Delsarte–Yudin bounds for 62 particles on the sphere S⁵ with the logarithmic repulsion −ln r

N = 62 classical particles lie on the unit sphere in ℝ⁶, and r is the chord between two. The energy E sums −ln r over all 1891 pairs, and E₀ is its minimum.

Bounds are rounded outwards (lower ones down, upper ones up). Gaps come from the printed bounds.

With t = x·y = 1 − r²/2, a pair has f(t) = −½ ln(2 − 2t). The zonal polynomials of S⁵ are P₁ = t, P₂ = (6t² − 1)/5, P₃ = (8t³ − 3t)/5, P₄ = (80t⁴ − 48t² + 3)/35, P₅ = (24t⁵ − 20t³ + 3t)/7, P₆ = (112t⁶ − 120t⁴ + 30t² − 1)/21, … By the addition theorem, each structure factor S_k = 1 + (1/31) Σ_pairs P_k(t) is a sum of squares. For h = Σ c_k P_k,
E = 1922 c₀ − 31 h(1) + Σ_pairs (f − h) + 31 Σ_(k≥1) c_k S_k,
so E₀ ≥ 1922 c₀ − 31 h(1) if h ≤ f and c₁, c₂, … ≥ 0.

Where should h touch f? The uniform moments are ⟨t^j⟩ = 0, 1/6, 0, 1/16, 0, 1/32, … If S₁ to S_m vanished, a particle's 61 partners would have Σ t^j = 62⟨t^j⟩ − 1 = −1, 28/3, −1, 23/8, −1, 15/16, … up to j = m. Rule m, the Gauss or Radau quadrature for these sums, puts w partners at each root t of a polynomial. As f's derivatives are nonnegative, its Hermite interpolant there is an h ≤ f. Each has c_k ≥ 0, and proves E₀ ≥ 31 Σ w f. The last column is the rule's own 1 + Σ w P_(m+1)(t), which no real configuration can make negative. All entries are calculated from the unrounded t and w.
m | polynomial | t (w) | f(t) | lower bound | S_(m+1)
1 | 61t + 1 | −0.016 (61) | −0.3547 | −670.8 | −11
2 | (t + 1)(36t − 5) | −1 (8.32), 5/36 (52.68) | −0.6931, −0.2718 | −622.7 | −11
3 | 33t² + 3t − 5 | −0.437 (28.24), 0.346 (32.76) | −0.5280, −0.1339 | −598.19 | −3.1
4 | (t + 1)(40t² − 4t − 5) | −1 (1.85), −0.307 (32.52), 0.407 (26.63) | −0.6931, −0.4805, −0.08523 | −594.54 | −2.2
5 | 56t³ + 24t² − 15t − 3 | −0.702 (8.15), −0.172 (30.48), 0.445 (22.37) | −0.6123, −0.4258, −0.05246 | −593.363 | 1.1
At m = 6 the rule needs w = −13 at t = −1. Rule 5 has S₇ = 3.4, S₈ = 0.83, S₉ = −0.74, S₁₀ = 1.2, S₁₁ = 1.4.

For an explicit h of degree 5, round the nodes to −0.7, −0.7, −0.15, −0.15, 0.45, 0.45 (doubled where h is tangent). Calculated unrounded and shown to 6 decimals, f's divided differences are
order 0: −0.611888, −0.611888, −0.416455, −0.416455, −0.047655, −0.047655
order 1: 0.294118, 0.355333, 0.434783, 0.614666, 0.909091
order 2: 0.111301, 0.144454, 0.299805, 0.490709
order 3: 0.060278, 0.135088, 0.318172
order 4: 0.065052, 0.159203
order 5: 0.081871
h = −0.611888 + 0.294118(t + 0.7) + 0.111301(t + 0.7)² + 0.060278(t + 0.7)²(t + 0.15) + 0.065052(t + 0.7)²(t + 0.15)² + 0.081871(t + 0.7)²(t + 0.15)²(t − 0.45)
= −0.346727 + 0.498072t + 0.245652t² + 0.18458t³ + 0.16739t⁴ + 0.081871t⁵
= −0.295323 + 0.58264 P₁ + 0.288405 P₂ + 0.158004 P₃ + 0.073233 P₄ + 0.023879 P₅.
Here f − h = (t + 0.7)²(t + 0.15)²(t − 0.45)² f⁽⁶⁾(ξ)/720 ≥ 0, h(1) = 0.83084 and E₀ ≥ −593.37.

Rule 5 violates S₉ ≥ 0. Linear programs go further, with h ≤ f proved in interval arithmetic.
degree | k > 5 held at S_k ≈ 0 | nearest shells t (w) with w ≥ 0.01, uncertified | lower bound | next S_k ≤ −0.002 (k ≤ 20) | seconds
9 | 9 | −0.39 (9.95), −0.111 (23.78), 0.45 (21.63) | −593.289 | – | 0.1

The best of 1000 numerical descents has, numerically, 25 kinds of site, with t from −0.895 to 0.600. Its verified energy gives −593.289 ≤ E₀ ≤ −592.989. Random positions average −551.54, so the correlation energy (the amount that the upper bound saves) is 41.45. Relative to the correlation energy, the gap is 188% at degree 1, 72% at 2, 13% at 3, 3.7% at 4, 0.90% at 5 and 0.72% at 9.

Of the remaining gap of 0.300, Σ (f − h) supplies 64.0% (all shares are uncertified, and from unrounded values). Here the trial's pairs are assigned to the relaxed optimum's nearest shell in t:
r | partners, relaxed | partners, trial | share of gap
1.049 | 21.6 | 23.23 | 50.6%
1.491 | 23.8 | 20.19 | 3.8%
1.667 | 9.95 | 12.71 | 1.2%
1.869 | 5.65 | 4.87 | 8.4%
The S_k supply 36.0%. Forbidding P_k at degree 9 adds the last column to the relative gap. A 0 means zero within the solvers' tolerance.
k | c_k | relaxed S_k | trial S_k | share of gap | loss
1 | 0.583 | 0 | 0 | 0% | 1100%
2 | 0.288 | 0 | 8.1×10⁻⁵ | 0.2% | 164%
3 | 0.158 | 0 | 0.00055 | 0.9% | 59%
4 | 0.0732 | 0 | 0.0055 | 4.2% | 11%
5 | 0.0244 | 0 | 0.043 | 10.9% | 2.6%
6 | 0 | 1.4 | 1.8 | 0% | 0
7 | 0 | 2.9 | 2.2 | 0% | 0
8 | 0 | 0.84 | 0.65 | 0% | 0
9 | 0.00361 | 0 | 0.53 | 19.8% | 0.18%

No slack term can exceed the gap, so a ground state has every r ≥ 0.38 (by interval bounds on the last f − h; the trial's least is 0.895) and S₁ ≤ 0.300/(31c₁) ≤ 0.017, or |Σx| ≤ 1.1.